Temple–Kato bounds from the top down for a linear rotor in an axial field

(a) A linear rotor has H = L² + V with V = −(1/2) cos²θ − (1/4) cos³θ, in units of its rotational constant. E₀ < E₁ < … are its levels among functions of θ alone. Starting from a crude lower bound on E₂, enclose E₁ and then E₀.
(b) As in (a), with V = −(1/2) cos²θ − cos³θ.

Bounds are rounded outwards (lower ones down, upper ones up), and energy variances are rounded up. Gaps and percentages come from the rounded numbers as printed.

(a) Here ∇²ψ = ψ″ + ψ′ cot θ, with weight sin θ. With c = cos θ ∈ [−1, 1], V = −c³/4 − c²/2.

Without V, level n is n(n + 1). Since
  V + 3/4 = −c³/4 − c²/2 + 3/4 = (1 − c)[(1/4)(c + 3/2)² + 3/16] ≥ 0
min–max gives E₂ ≥ 6 − 3/4 = 21/4.

Write η for a state's mean energy and σ² for its variance. For χ = −1/20 + c + c²/10, (H − 2)χ = −c⁵/40 − 3c⁴/10 − 39c³/80 + 17c²/40 − 1/10. Averaging over the normalized measure, ⟨cⁿ⁺²⟩/⟨cⁿ⟩ = (n + 1)/(n + 3) and odd moments vanish, so ⟨c²⟩ = 1/3, ⟨c⁴⟩ = 1/5, ⟨c⁶⟩ = 1/7, ⟨c⁸⟩ = 1/9 and ⟨c¹⁰⟩ = 1/11. Then
  ‖χ‖² = ⟨c⁴/100 + c³/5 + 99c²/100 − c/10 + 1/400⟩ = 1/500 + 33/100 + 1/400 = 669/2000
  (χ, (H − 2)χ) = ⟨−c⁷/400 − 11c⁶/200 − 139c⁵/400 − 43c⁴/100 + 719c³/1600 − c²/32 − c/10 + 1/200⟩ = −11/1400 − 43/500 − 1/96 + 1/200 = −8339/84000
  ‖(H − 2)χ‖² = ⟨c¹⁰/1600 + 3c⁹/200 + 183c⁸/1600 + 217c⁷/800 − 111c⁶/6400 − 131c⁵/320 + 77c⁴/320 + 39c³/400 − 17c²/200 + 1/100⟩ = 1/17600 + 61/4800 − 111/44800 + 77/1600 − 17/600 + 1/100 = 19751/492800
so η₁ = 2 + (−8339/84000)/(669/2000) = 47857/28098 and σ₁² = (19751/492800)/(669/2000) − (8339/28098)² < 0.0318. As (H − E₁)(H − 21/4) ≥ 0, E₁ ≥ 47857/28098 − 0.0318/(21/4 − 47857/28098) > 1.69425.

Now E₁ ≥ 5/3 serves in Temple's inequality for the lowest level. For ψ = 1 + c/10 + c²/10, Hψ = −c⁵/40 − 3c⁴/40 − 3c³/10 + c²/10 + c/5 − 1/5. With the same moments,
  ‖ψ‖² = ⟨c⁴/100 + c³/50 + 21c²/100 + c/5 + 1⟩ = 1/500 + 7/100 + 1 = 134/125
  (ψ, Hψ) = ⟨−c⁷/400 − c⁶/100 − c⁵/16 − 19c⁴/200 − 27c³/100 + c²/10 + 9c/50 − 1/5⟩ = −1/700 − 19/1000 + 1/30 − 1/5 = −3929/21000
  ‖Hψ‖² = ⟨c¹⁰/1600 + 3c⁹/800 + 33c⁸/1600 + c⁷/25 + 13c⁶/200 − 2c⁵/25 − 2c⁴/25 + 4c³/25 − 2c/25 + 1/25⟩ = 1/17600 + 11/4800 + 13/1400 − 2/125 + 1/25 = 16463/462000
so η = (−3929/21000)/(134/125) = −3929/22512 and σ² = (16463/462000)/(134/125) − (3929/22512)² < 0.00279. Thus E₀ ≥ −3929/22512 − 0.00279/(5/3 + 3929/22512) > −0.17605.

Since E₀ ≤ −3929/22512, also (H + 3929/22512)(H − E₁) ≥ 0, and χ gives Kato's E₁ ≤ 47857/28098 + 0.0318/(47857/28098 + 3929/22512) < 1.72016.

So −0.17605 ≤ E₀ ≤ −0.17452, a gap of 0.27% of the zero-point energy (0.575). Numerically (uncertified) E₀ ≈ −0.174876. On the same scale the lower bound misses it by 0.20%, and the upper by 0.062%. The interval 1.69425 ≤ E₁ ≤ 1.72016, around the numerical 1.699558, is 1.4% of the numerical spacing.

(b) With c = cos θ ∈ [−1, 1], V = −c³ − c²/2.

Without V, level n is n(n + 1). Since
  V + 3/2 = −c³ − c²/2 + 3/2 = (1 − c)[(c + 3/4)² + 15/16] ≥ 0
min–max gives E₂ ≥ 6 − 3/2 = 9/2.

For χ = −1/5 + c + c²/5, (H − 2)χ = −c⁵/5 − 11c⁴/10 − 3c³/10 + 9c²/10. Averaging over the normalized measure, ⟨cⁿ⁺²⟩/⟨cⁿ⟩ = (n + 1)/(n + 3) and odd moments vanish, so ⟨c²⟩ = 1/3, ⟨c⁴⟩ = 1/5, ⟨c⁶⟩ = 1/7, ⟨c⁸⟩ = 1/9 and ⟨c¹⁰⟩ = 1/11. Then
  ‖χ‖² = ⟨c⁴/25 + 2c³/5 + 23c²/25 − 2c/5 + 1/25⟩ = 1/125 + 23/75 + 1/25 = 133/375
  (χ, (H − 2)χ) = ⟨−c⁷/25 − 21c⁶/50 − 28c⁵/25 + c⁴/10 + 24c³/25 − 9c²/50⟩ = −3/50 + 1/50 − 3/50 = −1/10
  ‖(H − 2)χ‖² = ⟨c¹⁰/25 + 11c⁹/25 + 133c⁸/100 + 3c⁷/10 − 189c⁶/100 − 27c⁵/50 + 81c⁴/100⟩ = 1/275 + 133/900 − 27/100 + 81/500 = 2149/49500
so η₁ = 2 + (−1/10)/(133/375) = 457/266 and σ₁² = (2149/49500)/(133/375) − (75/266)² < 0.043. As (H − E₁)(H − 9/2) ≥ 0, E₁ ≥ 457/266 − 0.043/(9/2 − 457/266) > 1.7025.

Now E₁ ≥ 5/3 serves in Temple's inequality for the lowest level. For ψ = 1 + 2c/5 + c²/5, Hψ = −c⁵/5 − c⁴/2 − 6c³/5 + 7c²/10 + 4c/5 − 2/5. With the same moments,
  ‖ψ‖² = ⟨c⁴/25 + 4c³/25 + 14c²/25 + 4c/5 + 1⟩ = 1/125 + 14/75 + 1 = 448/375
  (ψ, Hψ) = ⟨−c⁷/25 − 9c⁶/50 − 16c⁵/25 − 21c⁴/25 − 19c³/25 + 47c²/50 + 16c/25 − 2/5⟩ = −9/350 − 21/125 + 47/150 − 2/5 = −736/2625
  ‖Hψ‖² = ⟨c¹⁰/25 + c⁹/5 + 73c⁸/100 + 23c⁷/25 + 21c⁶/50 − 58c⁵/25 − 103c⁴/100 + 52c³/25 + 2c²/25 − 16c/25 + 4/25⟩ = 1/275 + 73/900 + 3/50 − 103/500 + 2/75 + 4/25 = 1552/12375
so η = (−736/2625)/(448/375) = −23/98 and σ² = (1552/12375)/(448/375) − (23/98)² < 0.0499. Thus E₀ ≥ −23/98 − 0.0499/(5/3 + 23/98) > −0.2610.

Since E₀ ≤ −23/98, also (H + 23/98)(H − E₁) ≥ 0, and χ gives Kato's E₁ ≤ 457/266 + 0.043/(457/266 + 23/98) < 1.7401.

So −0.2610 ≤ E₀ ≤ −0.2346, a gap of 2.1% of the zero-point energy (1.26). Numerically (uncertified) E₀ ≈ −0.24048. On the same scale the lower bound misses it by 1.6%, and the upper by 0.47%. The interval 1.7025 ≤ E₁ ≤ 1.7401, around the numerical 1.71762, is 1.9% of the numerical spacing.